# A lower bound from local energies: 6 electrons in 5 orbitals of 1-azabutadiene

1-azabutadiene (C₃H₅N, SMILES C=CC=N, with its heavy atoms numbered from the left). Bond lengths in Å: C1–C2 1.33; C2–C3 1.46. We keep 6 electrons in 5 atom-centred combinations of RHF/cc-pVDZ orbitals, and freeze the other 24. They are 1 = sp(N), 2 = sp(C2→C3), 3 = sp(C3→C2), 4 = p(C1), 5 = p(C2). Only the Coulomb integrals (pp|qq) and the larger exchange integrals (pq|pq) are kept, and the mean field of the others is included in h.

H = Σ h_pq E_pq + ½ Σ (pq|rs) (E_pq E_rs − δ_qr E_ps), where E_pq = a†_p↑ a_q↑ + a†_p↓ a_q↓. It is defined by these rounded integrals, in units of 10 millihartree, with h_pq = h_qp and (pq|rs) = (qp|rs) = (rs|pq). Any others are zero.
h11 = −212, h22 = −233, h33 = −224, h44 = −154, h55 = −209, h12 = −4, h13 = 12, h23 = −50, h45 = −16
(11|11) = 76, (11|22) = 22, (11|33) = 30, (11|44) = 14, (11|55) = 19, (22|22) = 83, (22|33) = 53, (22|44) = 32, (22|55) = 61, (33|33) = 84, (33|44) = 24, (33|55) = 39, (44|44) = 59, (44|55) = 33, (55|55) = 60
(25|25) = 7

Proved bounds are rounded outwards, and the gaps between them come from the printed numbers. Means, estimates and other approximate numbers below are rounded one at a time, so a list of them can miss its exact total in the last digit, and one that shows as zero may just be small. The bounds and gains that are used to compare choices come from unrounded coefficients, so a proof with rounded ones can differ from them. Choices that are combined are tuned again together, so their gains do not simply add.

The aim is to bound the lowest energy E with three up and three down electrons from below, using only a guess at the sizes of the ground state's amplitudes.

## A trial state

For an upper bound use a Gutzwiller state ψ. Start from the determinant with these molecular orbitals, given as unnormalized combinations of orbitals 1 to 5:
two electrons in each of (50, 3, −3, 0, 0), (0, 25, 23, 0, 0) and (0, 0, 0, 23, 25)
Expand it in occupations of the original orbitals, and multiply each term by g_p for every doubly occupied p, with g = (0.75, 0.8, 0.95, 0.65, 0.65).
Let z1 be the number of electrons in orbital 1 minus one, m1 its up electrons minus its down electrons, and so on. Summing exactly over the determinants of ψ gives, after rounding,
⟨z⟩ ≈ (0.98, 0.01, 0.01, −0.05, 0.05)
⟨z²⟩ ≈ (0.98, 0.43, 0.43, 0.30, 0.30)
The off-diagonal elements of h contribute −131.905 to its energy and the rest of H −737.518, both rounded up, so E ≤ −869.42.

## One square for each pair of determinants

Choose any positive number u_I for each determinant I. If H connects I and J by the element t, take the vector v = u_J |I⟩ ± u_I |J⟩, with the sign of t. The nonnegative operator |t| v v†/(u_I u_J) has that same element, and has |t| u_J/u_I and |t| u_I/u_J on its diagonal. Subtracting one of these for every such pair leaves a diagonal operator, with the values
e_I = H_II − Σ_J |H_IJ| u_J/u_I, summed over J ≠ I.
So E is at least the lowest of these local energies, which is Barta's inequality. The off-diagonal elements of H are the h_pq, for an electron that moves between p and q, and the exchange integrals (pq|pq), for two opposite spins that change places or a pair that moves. Measure the local energies from −763, the lowest H_II, and write a determinant by what each orbital holds.

Taking every u = 1 gives Gershgorin's bound.

The lowest local energies are those of these determinants, and of any with the same sum:
|2↑↓↓↑⟩: 0 − 2·50 − 2·16 − 12 − 4 = −148
|2↑↓↑↓⟩: 7 − 2·50 − 2·16 − 12 − 7 − 4 = −148
|2↑↓02⟩: 26 − 2·50 − 2·16 − 12 − 4 = −122
So E ≥ −763 − 148 = −911. The mean local energy, weighted by u², is about −18.56.
That mean is the energy of u itself when the signs are ignored, so no choice of u can give a bound above it.

## Improving the guess

Raising u for a determinant raises its own local energy and lowers its neighbours'. So u should grow where the local energy is lowest. Take u to be a product of factors g^f, like a Jastrow factor, where each f is a simple function of the occupations. These are the families to try:
- each orbital's charge: z1, z2, z3, z4, z5
- Gutzwiller factors: z1², z2², z3², z4², z5²
- spins across the strong hops: m2 m3, m4 m5
- charges across the strong hops: z2 z3, z4 z5
- both ends of a strong hop charged: z2² z3², z4² z5²
- other pairs of charges: z1 z3, z2 z4, z2 z5, z3 z4, z3 z5
- other coupled spins: m1 m2, m1 m3, m2 m5
A family is promising if it accounts for much of the variation in the local energy. So each round shows the share of its variance, weighted by u², that a least-squares fit gains from the family. But the bound depends only on the lowest local energies, so a family helps only if it tells those determinants from their neighbours. The last column is the lowest local energy with that family added, when all the g are tuned to make it highest (computed, not proved). We take the best by that column, for up to four rounds. After each choice we tune the g with a preference for values near 1, round them, and then adjust them in steps of 0.01 to raise the bound. That preference, as well as the rounding, can leave the bound below the value in the table.

## Round 1

| family | share of the variance | lowest local energy |
| --- | --- | --- |
| each orbital's charge | 61% | −134.7 |
| Gutzwiller factors | 12% | −118.8 |
| spins across the strong hops | 16% | −128.5 |
| charges across the strong hops | 27% | −132.8 |
| both ends of a strong hop charged | 4% | −130.9 |
| other pairs of charges | 10% | −148.0 |
| other coupled spins | 1% | −139.0 |

Take Gutzwiller factors. Tuning, rounding and adjusting the g gives
u = 2.6^(z1²) · 1.06^(z2²) · 0.83^(z3²) · 0.62^(z4²) · 1.28^(z5²)

The lowest local energies are those of these determinants, and of any with the same sum, where the ratios are shown rounded:
|2↑↓↓↑⟩: 0 − 100·0.8798 − 32·0.7936 − 12·0.3192 − 4·0.4077 ≈ −118.84
|2↑↓↑↓⟩: 7 − 100·0.8798 − 32·0.7936 − 7·1.0000 − 12·0.3192 − 4·0.4077 ≈ −118.84
|20202⟩: 45 − 100·1.1366 − 32·1.2601 − 7·1.0000 − 8·0.3628 ≈ −118.89
So E ≥ −763 − 118.89 = −881.89. The mean local energy, weighted by u², is about −12.76.

## Round 2

| family | share of the variance | lowest local energy |
| --- | --- | --- |
| each orbital's charge | 70% | −116.2 |
| spins across the strong hops | 6% | −117.6 |
| charges across the strong hops | 33% | −114.0 |
| both ends of a strong hop charged | 3% | −117.1 |
| other pairs of charges | 25% | −112.2 |
| other coupled spins | 1% | −117.7 |

Take other pairs of charges. Tuning, rounding and adjusting the g gives
u = 3.05^(z1²) · 1.01^(z2²) · 0.84^(z3²) · 0.87^(z4²) · 0.82^(z5²) · 0.98^(z1 z3) · 1.54^(z2 z4) · 1.03^(z2 z5) · 1.67^(z3 z4) · 1.21^(z3 z5)

The lowest local energies are those of these determinants, and of any with the same sum, where the ratios are shown rounded:
|202↑↓⟩: 33 − 100·1.20274 − 16·0.77283 − 16·0.65854 − 8·0.33125 ≈ −112.83
|220↑↓⟩: 35 − 100·1.1551 − 16·0.7728 − 16·0.6585 − 24·0.3825 ≈ −112.59
|↑↑↓↓2⟩: 54 − 50·1.00 − 12·3.16 − 50·0.72 − 12·2.16 − 16·1.06 ≈ −112.80
So E ≥ −763 − 112.83 = −875.83. The mean local energy, weighted by u², is about 6.16.

## Round 3

| family | share of the variance | lowest local energy |
| --- | --- | --- |
| each orbital's charge | 42% | −108.7 |
| spins across the strong hops | 7% | −111.4 |
| charges across the strong hops | 41% | −109.8 |
| both ends of a strong hop charged | 6% | −111.1 |
| other coupled spins | 2% | −111.3 |

Take each orbital's charge. Tuning, rounding and adjusting the g gives
u = 1.73^(z1²) · 0.86^(z2²) · 0.99^(z3²) · 0.8^(z4²) · 0.85^(z5²) · 1.07^(z1 z3) · 1.58^(z2 z4) · 1.35^(z2 z5) · 1.83^(z3 z4) · 1.66^(z3 z5) · 2.58^(z1) · 0.77^(z2) · 0.72^(z3) · 0.82^(z4) · 0.87^(z5)

The lowest local energies are those of these determinants, and of any with the same sum, where the ratios are shown rounded:
|2↑↓↓↑⟩: 0 − 50·0.8518 − 50·0.8510 − 16·0.7215 − 16·0.6409 − 12·0.1597 − 4·0.1484 ≈ −109.45
|2↑↓↑↓⟩: 7 − 50·0.8518 − 50·0.8510 − 16·0.7215 − 16·0.6409 − 7·1.0000 − 12·0.1597 − 4·0.1484 ≈ −109.45
|20202⟩: 45 − 100·1.10576 − 32·1.30559 − 8·0.16018 − 7·0.11387 ≈ −109.43
So E ≥ −763 − 109.45 = −872.45. The mean local energy, weighted by u², is about −77.00.

## Round 4

| family | share of the variance | lowest local energy |
| --- | --- | --- |
| spins across the strong hops | 52% | −108.7 |
| charges across the strong hops | 0% | −108.7 |
| both ends of a strong hop charged | 1% | −108.7 |
| other coupled spins | 13% | −108.7 |

None of these beats the previous table's best by more than 2 millihartree, so stop.

## Where the slack is

The bound is about 3.03 below the upper bound. In ψ the squares account for 1.68 of that, and local energies above the lowest for 1.35. A perfect u would give about −869.71 (computed, not proved), which is the lowest energy if every off-diagonal element of H is made negative. That is E itself, to these digits, so the fermions' signs cost nothing here.

## Result

So −872.45 ≤ E ≤ −869.42 is proved for this Hamiltonian. The window is 3.03 wide (about 30 millihartree). Diagonalizing in floating point gives E ≈ −869.71, which isn't part of the proof.

# The same method for 6 electrons in 5 orbitals of 1-azabutadiene with its C2–C3 bond stretched to 1.65 Å

1-azabutadiene (C₃H₅N, SMILES C=CC=N, with its heavy atoms numbered from the left), with its C2–C3 bond stretched from 1.46 to 1.65 Å. Bond lengths in Å: C1–C2 1.33. We keep 6 electrons in 5 atom-centred combinations of RHF/cc-pVDZ orbitals, and freeze the other 24. They are 1 = sp(N), 2 = sp(C2→C3), 3 = sp(C3→C2), 4 = p(C1), 5 = p(C2). Only the Coulomb integrals (pp|qq) and the larger exchange integrals (pq|pq) are kept, and the mean field of the others is included in h.

H = Σ h_pq E_pq + ½ Σ (pq|rs) (E_pq E_rs − δ_qr E_ps), where E_pq = a†_p↑ a_q↑ + a†_p↓ a_q↓. It is defined by these rounded integrals, in units of 10 millihartree, with h_pq = h_qp and (pq|rs) = (qp|rs) = (rs|pq). Any others are zero.
h11 = −209, h22 = −225, h33 = −215, h44 = −151, h55 = −200, h12 = −4, h13 = 12, h23 = −37, h45 = −16
(11|11) = 76, (11|22) = 20, (11|33) = 30, (11|44) = 13, (11|55) = 18, (22|22) = 78, (22|33) = 47, (22|44) = 31, (22|55) = 59, (33|33) = 79, (33|44) = 22, (33|55) = 35, (44|44) = 59, (44|55) = 33, (55|55) = 60
(25|25) = 6

The aim is to bound the lowest energy E with three up and three down electrons from below, using only a guess at the sizes of the ground state's amplitudes.

## A trial state

For an upper bound use a Gutzwiller state ψ. Start from the determinant with these molecular orbitals, given as unnormalized combinations of orbitals 1 to 5:
two electrons in each of (25, 2, −2, 0, 0), (0, 25, 22, 0, 0) and (0, 0, 0, 1, 1)
Expand it in occupations of the original orbitals, and multiply each term by g_p for every doubly occupied p, with g = (0.7, 0.7, 0.9, 0.65, 0.65).
Summing exactly over the determinants of ψ gives, after rounding,
⟨z⟩ ≈ (0.96, 0.02, 0.02, 0.00, 0.00)
⟨z²⟩ ≈ (0.96, 0.39, 0.39, 0.30, 0.30)
The off-diagonal elements of h contribute −106.176 to its energy and the rest of H −725.288, both rounded up, so E ≤ −831.46.

## One square for each pair of determinants

The off-diagonal elements of H are the h_pq, for an electron that moves between p and q, and the exchange integrals (pq|pq), for two opposite spins that change places or a pair that moves. Measure the local energies from −750, the lowest H_II, and write a determinant by what each orbital holds.

Taking every u = 1 gives Gershgorin's bound.

The lowest local energies are those of these determinants, and of any with the same sum:
|2↑↓↓↑⟩: 0 − 2·37 − 2·16 − 12 − 4 = −122
|2↑↓↑↓⟩: 6 − 2·37 − 2·16 − 12 − 6 − 4 = −122
|220↑↓⟩: 34 − 2·37 − 2·16 − 2·12 = −96
So E ≥ −750 − 122 = −872. The mean local energy, weighted by u², is about −5.28.

## Improving the guess

Take u to be a product of factors g^f, like a Jastrow factor, where each f is a simple function of the occupations. These are the families to try:
- each orbital's charge: z1, z2, z3, z4, z5
- Gutzwiller factors: z1², z2², z3², z4², z5²
- spins across the strong hops: m1 m3, m2 m3, m4 m5
- charges across the strong hops: z1 z3, z2 z3, z4 z5
- both ends of a strong hop charged: z1² z3², z2² z3², z4² z5²
- other pairs of charges: z1 z2, z2 z4, z2 z5, z3 z4, z3 z5
- other coupled spins: m1 m2, m2 m5
The last column is the lowest local energy with that family added, when all the g are tuned to make it highest (computed, not proved).

## Round 1

| family | share of the variance | lowest local energy |
| --- | --- | --- |
| each orbital's charge | 63% | −108.9 |
| Gutzwiller factors | 14% | −93.5 |
| spins across the strong hops | 14% | −99.1 |
| charges across the strong hops | 23% | −106.1 |
| both ends of a strong hop charged | 6% | −107.3 |
| other pairs of charges | 16% | −122.0 |
| other coupled spins | 0% | −116.3 |

Take Gutzwiller factors. Tuning, rounding and adjusting the g gives
u = 2.8^(z1²) · 0.89^(z2²) · 0.95^(z3²) · 0.71^(z4²) · 1.13^(z5²)

The lowest local energies are those of these determinants, and of any with the same sum, where the ratios are shown rounded:
|2↑↓↓↑⟩: 0 − 74·0.8455 − 32·0.8023 − 12·0.3393 − 4·0.3179 ≈ −93.58
|2↑↓↑↓⟩: 6 − 74·0.8455 − 32·0.8023 − 6·1.0000 − 12·0.3393 − 4·0.3179 ≈ −93.58
|↑02↓2⟩: 58 − 74·1.1827 − 12·2.9474 − 4·3.1461 − 16·0.6283 − 6·1.0000 ≈ −93.53
So E ≥ −750 − 93.59 = −843.59. The mean local energy, weighted by u², is about −1.18.

## Round 2

| family | share of the variance | lowest local energy |
| --- | --- | --- |
| each orbital's charge | 71% | −90.8 |
| spins across the strong hops | 6% | −92.6 |
| charges across the strong hops | 35% | −88.1 |
| both ends of a strong hop charged | 3% | −92.4 |
| other pairs of charges | 23% | −85.6 |
| other coupled spins | 1% | −92.8 |

Take other pairs of charges. Tuning, rounding and adjusting the g gives
u = 3.15^(z1²) · 0.95^(z2²) · 0.85^(z3²) · 0.8^(z4²) · 0.85^(z5²) · 1.03^(z1 z2) · 1.32^(z2 z4) · 1.16^(z2 z5) · 1.41^(z3 z4) · 1.36^(z3 z5)

The lowest local energies are those of these determinants, and of any with the same sum, where the ratios are shown rounded:
|2↑↓↓↑⟩: 0 − 37·0.83173 − 37·0.78398 − 32·0.68000 − 12·0.26984 − 4·0.30159 ≈ −85.99
|2↑↓↑↓⟩: 6 − 37·0.83173 − 37·0.78398 − 32·0.68000 − 6·1.00000 − 12·0.26984 − 4·0.30159 ≈ −85.99
|↑↑↓2↓⟩: 65 − 12·3.7753 − 37·0.8626 − 37·0.7560 − 12·1.8989 − 16·1.0625 − 6·1.0000 ≈ −85.98
So E ≥ −750 − 85.99 = −835.99. The mean local energy, weighted by u², is about 8.17.

## Round 3

| family | share of the variance | lowest local energy |
| --- | --- | --- |
| each orbital's charge | 47% | −83.6 |
| spins across the strong hops | 7% | −85.2 |
| charges across the strong hops | 47% | −83.6 |
| both ends of a strong hop charged | 8% | −85.2 |
| other coupled spins | 1% | −85.2 |

Take each orbital's charge. Tuning, rounding and adjusting the g gives
u = 1.46^(z1²) · 0.91^(z2²) · 0.88^(z3²) · 0.81^(z4²) · 0.83^(z5²) · 1.15^(z1 z2) · 1.71^(z2 z4) · 1.43^(z2 z5) · 1.53^(z3 z4) · 1.4^(z3 z5) · 2.48^(z1) · 0.72^(z2) · 0.81^(z3) · 0.83^(z4) · 0.83^(z5)

The lowest local energies are those of these determinants, and of any with the same sum, where the ratios are shown rounded:
|2↑↓↓↑⟩: 0 − 37·0.819 − 37·0.783 − 32·0.672 − 12·0.197 − 4·0.181 ≈ −83.87
|2↑↓↑↓⟩: 6 − 37·0.819 − 37·0.783 − 32·0.672 − 6·1.000 − 12·0.197 − 4·0.181 ≈ −83.87
|22020⟩: 49 − 74·1.11644 − 32·1.35938 − 24·0.24158 − 6·0.17533 ≈ −83.97
So E ≥ −750 − 83.97 = −833.97. The mean local energy, weighted by u², is about −56.62.

## Round 4

| family | share of the variance | lowest local energy |
| --- | --- | --- |
| spins across the strong hops | 46% | −83.6 |
| charges across the strong hops | 0% | −83.6 |
| both ends of a strong hop charged | 1% | −83.6 |
| other coupled spins | 10% | −83.6 |

None of these beats the previous table's best by more than 2 millihartree, so stop.

## Where the slack is

The bound is about 2.51 below the upper bound. In ψ the squares account for 1.59 of that, and local energies above the lowest for 0.92. A perfect u would give about −831.80 (computed, not proved), which is the lowest energy if every off-diagonal element of H is made negative. That is E itself, to these digits, so the fermions' signs cost nothing here.

## Result

So −833.97 ≤ E ≤ −831.46 is proved for this Hamiltonian. The window is 2.51 wide (about 25 millihartree). Diagonalizing in floating point gives E ≈ −831.80, which isn't part of the proof.

# The same method for 6 electrons in 5 orbitals of 1-azabutadiene with its C2–C3 bond stretched to 3.35 Å

1-azabutadiene (C₃H₅N, SMILES C=CC=N, with its heavy atoms numbered from the left), with its C2–C3 bond stretched from 1.46 to 3.35 Å. Bond lengths in Å: C1–C2 1.33. We keep 6 electrons in 5 atom-centred combinations of RHF/cc-pVDZ orbitals, and freeze the other 24. They are 1 = sp(N), 2 = sp(C2→C3), 3 = sp(C3→C2), 4 = p(C1), 5 = p(C2). Only the Coulomb integrals (pp|qq) and the larger exchange integrals (pq|pq) are kept, and the mean field of the others is included in h.

H = Σ h_pq E_pq + ½ Σ (pq|rs) (E_pq E_rs − δ_qr E_ps), where E_pq = a†_p↑ a_q↑ + a†_p↓ a_q↓. It is defined by these rounded integrals, in units of 10 millihartree, with h_pq = h_qp and (pq|rs) = (qp|rs) = (rs|pq). Any others are zero.
h11 = −194, h22 = −171, h33 = −160, h44 = −136, h55 = −163, h12 = −4, h13 = 14, h23 = −7, h45 = −15
(11|11) = 78, (11|22) = 14, (11|33) = 29, (11|44) = 9, (11|55) = 12, (22|22) = 56, (22|33) = 22, (22|44) = 30, (22|55) = 51, (33|33) = 57, (33|44) = 14, (33|55) = 18, (44|44) = 60, (44|55) = 34, (55|55) = 61
(25|25) = 4

The aim is to bound the lowest energy E with three up and three down electrons from below, using only a guess at the sizes of the ground state's amplitudes.

## A trial state

For an upper bound use a Gutzwiller state ψ. Start from the determinant with these molecular orbitals, given as unnormalized combinations of orbitals 1 to 5:
two electrons in each of (4, 1, −1, 0, 0), (−1, 10, 6, 0, 0) and (0, 0, 0, 20, 19)
Expand it in occupations of the original orbitals, and multiply each term by g_p for every doubly occupied p, with g = (0.75, 0.2, 0.75, 0.65, 0.65).
Summing exactly over the determinants of ψ gives, after rounding,
⟨z⟩ ≈ (0.86, 0.01, 0.13, 0.03, −0.03)
⟨z²⟩ ≈ (0.86, 0.14, 0.23, 0.30, 0.30)
The off-diagonal elements of h contribute −48.24 to its energy and the rest of H −628.24, both rounded up, so E ≤ −676.48.

## One square for each pair of determinants

The off-diagonal elements of H are the h_pq, for an electron that moves between p and q, and the exchange integrals (pq|pq), for two opposite spins that change places or a pair that moves. Measure the local energies from −647, the lowest H_II, and write a determinant by what each orbital holds.

Taking every u = 1 gives Gershgorin's bound.

The lowest local energies are those of these determinants, and of any with the same sum:
|2↑↓↓↑⟩: 0 − 2·15 − 2·7 − 14 − 4 = −62
|2↑↓↑↓⟩: 4 − 2·15 − 2·7 − 14 − 2·4 = −62
|2↑↓20⟩: 26 − 2·15 − 2·7 − 14 − 4 = −36
So E ≥ −647 − 62 = −709. The mean local energy, weighted by u², is about 26.24.

## Improving the guess

Take u to be a product of factors g^f, like a Jastrow factor, where each f is a simple function of the occupations. These are the families to try:
- each orbital's charge: z1, z2, z3, z4, z5
- Gutzwiller factors: z1², z2², z3², z4², z5²
- spins across the strong hops: m1 m3, m2 m3, m4 m5
- charges across the strong hops: z1 z3, z2 z3, z4 z5
- both ends of a strong hop charged: z1² z3², z2² z3², z4² z5²
- other pairs of charges: z1 z2, z2 z4, z2 z5, z3 z4, z3 z5
- other coupled spins: m1 m2, m2 m5
The last column is the lowest local energy with that family added, when all the g are tuned to make it highest (computed, not proved).

## Round 1

| family | share of the variance | lowest local energy |
| --- | --- | --- |
| each orbital's charge | 66% | −51.2 |
| Gutzwiller factors | 15% | −38.2 |
| spins across the strong hops | 7% | −41.7 |
| charges across the strong hops | 17% | −49.4 |
| both ends of a strong hop charged | 7% | −49.3 |
| other pairs of charges | 21% | −62.0 |
| other coupled spins | 0% | −56.1 |

Take Gutzwiller factors. Tuning, rounding and adjusting the g gives
u = 1.74^(z1²) · 0.77^(z2²) · 0.79^(z3²) · 0.85^(z4²) · 0.85^(z5²)

The lowest local energies are those of these determinants, and of any with the same sum, where the ratios are shown rounded:
|2↑↓↓↑⟩: 0 − 30·0.7225 − 14·0.6083 − 14·0.4540 − 4·0.4425 ≈ −38.32
|2↑↓↑↓⟩: 4 − 30·0.7225 − 14·0.6083 − 14·0.4540 − 4·1.0000 − 4·0.4425 ≈ −38.32
|↑2↓20⟩: 62 − 30·1.3841 − 28·1.3746 − 4·2.2597 − 7·1.0260 − 4·1.0000 ≈ −38.23
So E ≥ −647 − 38.32 = −685.32. The mean local energy, weighted by u², is about 20.52.

## Round 2

| family | share of the variance | lowest local energy |
| --- | --- | --- |
| each orbital's charge | 70% | −35.2 |
| spins across the strong hops | 2% | −38.2 |
| charges across the strong hops | 30% | −35.1 |
| both ends of a strong hop charged | 2% | −38.2 |
| other pairs of charges | 27% | −33.4 |
| other coupled spins | 0% | −38.2 |

Take other pairs of charges. Tuning, rounding and adjusting the g gives
u = 1.76^(z1²) · 0.59^(z2²) · 0.76^(z3²) · 0.74^(z4²) · 0.9^(z5²) · 1.07^(z1 z2) · 1.35^(z2 z4) · 1.13^(z2 z5) · 1.23^(z3 z4) · 1.21^(z3 z5)

The lowest local energies are those of these determinants, and of any with the same sum, where the ratios are shown rounded:
|2↑↓↓↑⟩: 0 − 30·0.6660 − 14·0.4318 − 7·0.4798 − 7·0.4191 − 4·0.3352 ≈ −33.66
|2↑↓↑↓⟩: 4 − 30·0.6660 − 14·0.4318 − 4·1.0000 − 7·0.4798 − 7·0.4191 − 4·0.3352 ≈ −33.66
|↑↓2↑↓⟩: 32 − 14·2.316 − 15·0.677 − 15·0.655 − 8·0.970 − 7·0.776 ≈ −33.60
So E ≥ −647 − 33.66 = −680.66. The mean local energy, weighted by u², is about 21.71.

## Round 3

| family | share of the variance | lowest local energy |
| --- | --- | --- |
| each orbital's charge | 48% | −31.2 |
| spins across the strong hops | 3% | −33.3 |
| charges across the strong hops | 48% | −31.9 |
| both ends of a strong hop charged | 6% | −33.3 |
| other coupled spins | 0% | −33.4 |

Take each orbital's charge. Tuning, rounding and adjusting the g gives
u = 0.88^(z1²) · 0.51^(z2²) · 0.84^(z3²) · 0.7^(z4²) · 0.91^(z5²) · 1.05^(z1 z2) · 1.29^(z2 z4) · 1.05^(z2 z5) · 1.06^(z3 z4) · 1.05^(z3 z5) · 2.18^(z1) · 0.83^(z2) · 0.91^(z3) · 0.8^(z4) · 0.76^(z5)

The lowest local energies are those of these determinants, and of any with the same sum, where the ratios are shown rounded:
|2↑↓↓↑⟩: 0 − 15·0.671 − 15·0.605 − 14·0.398 − 7·0.447 − 7·0.410 − 4·0.221 ≈ −31.60
|2↑↓↑↓⟩: 4 − 15·0.671 − 15·0.605 − 14·0.398 − 4·1.000 − 7·0.447 − 7·0.410 − 4·0.221 ≈ −31.60
|2↑↓20⟩: 26 − 30·1.491366 − 14·0.402252 − 7·0.499297 − 7·0.367570 − 4·0.271088 ≈ −31.52
So E ≥ −647 − 31.6 = −678.6. The mean local energy, weighted by u², is about −10.67.

## Round 4

| family | share of the variance | lowest local energy |
| --- | --- | --- |
| spins across the strong hops | 12% | −31.2 |
| charges across the strong hops | 0% | −31.2 |
| both ends of a strong hop charged | 0% | −31.2 |
| other coupled spins | 2% | −31.2 |

None of these beats the previous table's best by more than 2 millihartree, so stop.

## Where the slack is

The bound is about 2.12 below the upper bound. In ψ the squares account for 1.48 of that, and local energies above the lowest for 0.63. Rounding accounts for the remaining 0.01. A perfect u would give about −676.88 (computed, not proved), which is the lowest energy if every off-diagonal element of H is made negative. That is E itself, to these digits, so the fermions' signs cost nothing here.

## Result

So −678.60 ≤ E ≤ −676.48 is proved for this Hamiltonian. The window is 2.12 wide (about 21 millihartree). Diagonalizing in floating point gives E ≈ −676.88, which isn't part of the proof.